Bounds on the magnetization of the t–J model on the triangular tube at n = 5/6

Spin-½ electrons move on an infinite one-dimensional lattice with sites A, B and C in each cell, and the operators c are projected so that no site is doubly occupied. Each cell's bonds, with the far end's cell offset in brackets, are of two types:
  α (legs): A–A(1), B–B(1), C–C(1), with t = 1, J = 0.4
  β (rungs): A–B, A–C, B–C, with t = 0.7, J = 0.2
Each site has four bonds.

  H = Σ_bonds [−t T_ij + J(S_i·S_j − (1/4) n_i n_j)],

with T_ij = Σ_σ (c†_iσ c_jσ + h.c.), n_i = n_i↑ + n_i↓ and S_i the spin at i. There are n = 5/6 electrons per site, or 5/2 per cell. Let m be twice the total Sᶻ per site, and e(m) the lowest energy per site at that m. How large can m be in a ground state, with and without a field term −b m?

Bounds are rounded outwards (lower ones down, upper ones up), and the lines' intercepts down; a tiny safety margin can shift even round values. Percentages come from the printed numbers, and the percentage of saturation is rounded up.

Lower bounds come from Anderson's argument. In a symmetry-averaged state equivalent terms have equal means, so one cell of H − μ Σ n_i − 2bSᶻ has the same mean as any cluster operator h with the same total coefficient for each type of term. That mean is at least the lowest level of h over all particle numbers. All sites are equivalent. The coefficients are optimized on the sites A0 B0 C0 A1 B1, and then on A0 B0 C0 A1 B1 C1 A2 B2 C2, in 3 s a point. Sites are named by position, so B1 is site B of cell 1. Upper bounds are from matrix-product states of bond dimension up to 56. The gap between the two is given relative to the energy 0.498 that the lowest trial state gains over uncorrelated sites, filled at random. These have energy −0.104.

At m = 1/6, with sites numbered from 1 as listed, the coefficients on five sites, at μ = 1.78 and b = 0.01, round to
  h = −3(T_14 + T_25)/2 − 0.78 T_12 − 0.61(T_13 + T_23)/2 − 0.71 T_45 + 1.2(S_1·S_4 + S_2·S_5)/2 + 0.25 S_1·S_2 + 0.12(S_1·S_3 + S_2·S_3)/2 + 0.23 S_4·S_5 − 0.3(n_1 n_4 + n_2 n_5)/2 − 0.42 n_1 n_2 + 0.41(n_1 n_3 + n_2 n_3)/2 − 0.14 n_4 n_5 − 2.56(n_1 + n_2)/2 − 0.59 n_3 − 2.19(n_4 + n_5)/2 − 0.06(Sᶻ_1 + Sᶻ_2)/2 − 0.01 Sᶻ_3 + 0.01(Sᶻ_4 + Sᶻ_5)/2.
With 0, 1, 2, … electrons the lowest levels are about 0.00, −3.48, −6.06, −6.54, −6.745, −6.739. The proved minimum gives e ≥ [−6.7447 + 1.78 × 2.5 + 0.01 × 0.5]/3 ≥ −0.764. A separate certificate, not shown, has less rounded coefficients, and its own minimum over all particle numbers gives −0.762.

At m = 13/18, the coefficients on five sites, at μ = 1.97 and b = 0.73, round to
  h = −3(T_14 + T_25)/2 − 0.68 T_12 − 1.44(T_13 + T_23)/2 + 0.02 T_45 + 1.2(S_1·S_4 + S_2·S_5)/2 + 0.27 S_1·S_2 + 0.19(S_1·S_3 + S_2·S_3)/2 + 0.14 S_4·S_5 − 0.3(n_1 n_4 + n_2 n_5)/2 − 0.27 n_1 n_2 + 0.03(n_1 n_3 + n_2 n_3)/2 + 0.09 n_4 n_5 − 2.93(n_1 + n_2)/2 − 0.57 n_3 − 2.41(n_4 + n_5)/2 − 2.48(Sᶻ_1 + Sᶻ_2)/2 − 0.59 Sᶻ_3 − 1.31(Sᶻ_4 + Sᶻ_5)/2.
The levels are about 0.00, −4.00, −7.03, −8.105, −8.109, −8.100. The proved minimum gives e ≥ [−8.1087 + 1.97 × 2.5 + 0.73 × 13/6]/3 ≥ −0.535. A separate certificate with less rounded coefficients gives −0.533.

The table's other lower bounds, including all those on 9 sites, come from separate certificates that are not shown. Unless stated otherwise, what follows uses the better lower bound in each row. Full polarization is m = 5/6. Each certificate holds at every m, as a line of slope b below e(m).
m | lower bound, 5 sites | lower bound, 9 sites | upper bound | gap | the better bound's line
0 | −0.763 | −0.680 | −0.602 | 16% | −0.68 + 0.001m
1/6 | −0.762 | −0.660 | −0.584 | 15% | −0.69 + 0.175m
1/3 | −0.740 | −0.629 | −0.573 | 11% | −0.693 + 0.192m
1/2 | −0.688 | −0.594 | −0.548 | 9.2% | −0.719 + 0.249m
2/3 | −0.573 | −0.543 | −0.491 | 10% | −0.767 + 0.336m
13/18 | −0.533 | −0.524 | −0.468 | 11% | −0.821 + 0.411m
5/6 | −0.451 | −0.451 | −0.416 | 7.0% | –
At full polarization any large enough b will do, so no line is listed.

Without a field, no line may lie above a trial energy at the ground state's m. Here the state with m = 0 reaches −0.602, so m ≤ (−0.602 + 0.719)/0.249 ≤ 0.47. That is 57% of saturation at most. By convexity and spin reversal e(0) is the minimum, so full polarization costs at least −0.451 + 0.602 = 0.151 and at most −0.416 + 0.680 = 0.264 per site. To beat the state with m = 1/2, saturation needs b ≥ (−0.451 + 0.548)/(1/3) ≥ 0.291.

In a field, m minimizes e − bm. A line a + sm and a trial value Φ of e − bm then require a + (s − b)m ≤ Φ.
  At b = 0.08 the state with m = 0 reaches −0.602, so m ≤ (−0.602 + 0.767)/(0.336 − 0.08) ≤ 0.65.
  At b = 0.16 the state with m = 1/2 reaches −0.628, so m ≤ (−0.628 + 0.821)/(0.411 − 0.16) ≤ 0.77.
  At b = 0.32 the state with m = 1/2 reaches −0.708, so m ≥ (−0.708 + 0.690)/(0.175 − 0.32) ≥ 0.12.
  At b = 0.24 the table's lines give no useful limit on m.

Convexity also brackets the field that holds a given m between chords (lower limits under 0.01 are left out):
  m = 1/6: b ≤ (−0.548 + 0.660)/(1/3) ≤ 0.34
  m = 1/3: b ≤ (−0.491 + 0.629)/(1/3) ≤ 0.42
  m = 1/2: b ≥ (−0.594 + 0.602)/0.5 ≥ 0.01 and b ≤ (−0.416 + 0.594)/(1/3) ≤ 0.54
  m = 2/3: b ≥ (−0.543 + 0.573)/(1/3) ≥ 0.09 and b ≤ (−0.416 + 0.543)/(1/6) ≤ 0.77
  m = 13/18: b ≥ (−0.524 + 0.573)/(7/18) ≥ 0.12 and b ≤ (−0.416 + 0.524)/(1/9) ≤ 0.98